Frustrating spins 1/2 on an 11-site fragment of the face-centred cubic lattice

All 11 sites have spin s = 1/2. H = Σ J Sᵢ·Sⱼ over 14 bonds:
J = 1 on 1–3, 1–5, 2–4, 2–5, 5–6, 6–7, 7–8, 7–9, 7–10, 7–11
J = x on 3–5, 4–5, 8–10, 9–11
As x rises from 0, bound the first point x* at which the ground state's total spin changes.

Bounds are rounded outwards (lower ones down, upper ones up), and the intercepts and slopes of the states' lines are rounded up. Percentages come from the printed bounds.

Write H = A + xB. For x ≤ 0, Lieb–Mattis applies to the sublattices {1,2,6,8,9,10,11} and {3,4,5,7}, of spins 7×1/2 = 7/2 and 4×1/2 = 2, so S = 3/2. Let E be the lowest energy with S = 3/2, and F that of the other 5 sectors. Certified diagonalization (<0.1 s) gives, at x = 0:
S | multiplets | energy ≥ | slope ⟨B⟩ ≤
1/2 | 132 | −3.599 | −0.135
3/2 | 165 | −4.086 | 0.865
5/2 | 110 | −3.641 | 0.908
7/2 | 44 | −2.631 | 0.580
9/2 | 10 | −0.532 | 0.992
The one sector left out has energy ≥ 2.499.

Split B into solvable pieces, with S(…) summing spins:
  S₅·S(3,4) ≥ −(1/2)×(1 + 1) = −1
  S₈·S₁₀ ≥ −(1/2)×(1/2 + 1) = −0.75; likewise S₉·S₁₁
So B ≥ −1 − 2×0.75 = −2.5. By Weyl, F ≥ −3.641 − 2.5x while E's state at x = 0 gives E ≤ −4.085 + 0.865x, so x* ≥ 0.444/3.365 ≥ 0.131.

E and F are concave, so they lie above their chords and below their states' lines ⟨A⟩ + x⟨B⟩. The spin holds while one of E's lines is under F's chords, and has changed once one of F's lines is under E's chords. A coarse scan first finds the spin changed at x = 0.5, so start there.
x = 0.5: E ≥ −3.673 with line −4.059 + 0.773x, and F ≥ −3.686 (S = 1/2) with line −3.572 − 0.227x.
  −4.059 + 0.773x minus F's chord is −0.418 at 0 and 0.0135 at 0.5, so x* ≥ 0.5×0.418/0.4315 ≥ 0.4843.
  −3.572 − 0.227x minus E's chord is 0.514 at 0 and −0.0125 at 0.5, so x* ≤ 0.5×0.514/0.5265 ≤ 0.4882.
x = 0.486: E ≥ −3.6838 with line −4.0611 + 0.7766x, and F ≥ −3.6828 (S = 1/2) with line −3.5742 − 0.2232x.
  [0, 0.486] is safe: at worst, at 0.486, −3.6836 < −3.6828.
  −4.0611 + 0.7766x minus F's chord is −0.0008724 at 0.486 and 0.0132 at 0.5, so x* ≥ 0.486 + 0.014×0.0008724/0.0140724 ≥ 0.4868.
  −3.5742 − 0.2232x minus E's chord is 0.0011248 at 0.486 and −0.0128 at 0.5, so x* ≤ 0.486 + 0.014×0.0011248/0.0139248 ≤ 0.4872.

So 0.4868 ≤ x* ≤ 0.4872. The width is 0.082% of the lower end, and Weyl's bound reached 27% of that end. To first order in x, S = 1/2 would cross at (−3.599 + 4.086)/(0.865 + 0.135) ≈ 0.487. Classical spins start to cant near 0.500. Further diagonalization finds a ground state with S = 1/2 at x = 0.489, 0.5, 1, 1.5, 2, 3, 5 and 10.